Bottom of the lowest band, from local energies, in a tetragonal lattice with space group P4₂mc

A particle in the infinite continuum has H = −∇² + V, where

V = 0.6 C₁ + 0.6 C₂ + 0.6 C₃
C₁ = cos x + cos y
C₂ = sin 2z
C₃ = cos x cos z − cos y cos z

The coordinates are the phases bᵢ·r of the cell's reciprocal basis, so ∇² = ∂x² + ∂y² + 0.25∂z², with energies in units of ħ²b₁²/2m. Reciprocal vectors G = (h, j, l) have integer entries, and |G|² = h² + j² + 0.25l². Bound the least energy E₀, which is measured from V's mean.

Bounds are rounded outwards (lower ones down, upper ones up). Percentages come from the printed numbers.

Term by term V ≥ −(0.6×2 + 0.6×1 + 0.6×2) = −3, and subdividing the cell proves V ≥ v = −1.81. To improve on E₀ ≥ −1.81, write H = (∇ + ∇S)†·(∇ + ∇S) + ε, with S real and periodic. Here ε = V + ∇²S − |∇S|² is the local energy of exp(−S). The first term is nonnegative and annihilates exp(−S), so min ε ≤ E₀ ≤ max ε (Barta).

Build S from C₁, C₂ and C₃. Each symmetrized wave C below has −∇²C = tC, so its coefficient in ∇Cᵢ·∇Cⱼ is that in CᵢCⱼ times (tᵢ + tⱼ − t)/2.

wave | t | size at most
C₁ | 1 | 2
C₂ | 1 | 1
C₃ | 1.25 | 2
C₄ = cos 2z | 1 | 1
C₅ = cos x sin z − cos y sin z | 1.25 | 2
C₆ = cos x cos y | 2 | 1
C₇ = cos x sin 2z + cos y sin 2z | 2 | 2
C₈ = cos x cos y cos 2z | 3 | 1
C₉ = cos x sin 3z − cos y sin 3z | 3.25 | 2
C₁₀ = cos 2x + cos 2y | 4 | 2
C₁₁ = cos 4z | 4 | 1
C₁₂ = cos 2x cos z − cos 2y cos z | 4.25 | 2
C₁₃ = cos 2x cos 2z + cos 2y cos 2z | 5 | 2

C₁² = 1 + 2 C₆ + (1/2) C₁₀, so |∇C₁|² = 1 − (1/2) C₁₀
C₁C₂ = C₇, so ∇C₁·∇C₂ = 0
C₁C₃ = (1/2) C₁₂, so ∇C₁·∇C₃ = −(1/2) C₁₂
C₂² = 1/2 − (1/2) C₁₁, so |∇C₂|² = 1/2 + (1/2) C₁₁
C₂C₃ = (1/2) C₅ + (1/2) C₉, so ∇C₂·∇C₃ = (1/4) C₅ − (1/4) C₉
C₃² = 1/2 + (1/2) C₄ − C₆ − C₈ + (1/4) C₁₀ + (1/4) C₁₃, so |∇C₃|² = 5/8 + (3/8) C₄ − (1/4) C₆ + (1/4) C₈ − (3/16) C₁₀ − (5/16) C₁₃

For S = s₁C₁ + s₂C₂ + s₃C₃, ε has mean −s₁² − 0.5 s₂² − 0.625 s₃², and its terms include C₁ times 0.6 − s₁, C₂ times 0.6 − s₂ and C₃ times 0.6 − 1.25 s₃.

The coefficients 0.6, 0.6 and 0.48 would make ∇²S cancel V. Tuned for a term-by-term estimate, S = 0.37 C₁ + 0.25 C₂ + 0.25 C₃ gives
ε = −0.2072125 + 0.23 C₁ + 0.35 C₂ + 0.2875 C₃ − 0.0234375 C₄ − 0.03125 C₅ + 0.015625 C₆ − 0.015625 C₈ + 0.03125 C₉ + 0.08016875 C₁₀ − 0.03125 C₁₁ + 0.0925 C₁₂ + 0.01953125 C₁₃.
The waves add up to at most 1.9804 in size, so E₀ ≥ −2.188, which is no better than v.

Tuned for the true minimum, S = 0.35 C₁ + 0.39 C₂ + 0.26 C₃ gives
ε = −0.2408 + 0.25 C₁ + 0.21 C₂ + 0.275 C₃ − 0.02535 C₄ − 0.0507 C₅ + 0.0169 C₆ − 0.0169 C₈ + 0.0507 C₉ + 0.073925 C₁₀ − 0.07605 C₁₁ + 0.091 C₁₂ + 0.021125 C₁₃.
Subdivision proves −0.761 ≤ ε ≤ 0.72 everywhere.

Since min ε is concave in S, it can be maximized numerically, and then proved by subdivision. The listed waves join S in order of their terms' sizes in the last ε above. The shortfall is measured from the upper end of −0.5593 ≤ E₀ ≤ −0.5592, which Ritz's method and a Schur complement give in 743 fully symmetric functions (the ground state is positive, so it has that symmetry).

waves in S | rounded coefficients of C₁, C₂, C₃ | E₀ ≥ | relative shortfall | time
C₁, C₂ and C₃ | 0.36, 0.39, 0.26 | −0.760 | 36% | 0.1 s
+ C₁₀, C₁₂ | 0.41, 0.38, 0.30 | −0.715 | 28% | 0.4 s
+ C₅, C₉, C₁₁ | 0.45, 0.49, 0.34 | −0.650 | 16% | 0.6 s
+ C₄, C₆, C₇, C₈, C₁₃ | 0.45, 0.49, 0.36 | −0.616 | 10% | 5.0 s
+ 13 more from the previous row's ε | 0.48, 0.52, 0.38 | −0.589 | 5.3% | 1.7 s

Add one wave to C₁, C₂ and C₃ and optimize again, for six of the ten others. C₁₁ with a rounded coefficient of −0.019 gives E₀ ≥ −0.726 (removing 17% of the shortfall). C₅, C₉, C₁₀, C₁₂ and C₁₃ each remove little or nothing.

Second-order perturbation theory gives −0.6²×1/1 − 0.6²×(1/2)/1 − 0.6²×(1/2)/1.25 ≈ −0.6840, which is provably too low, by about 22% of |E₀|.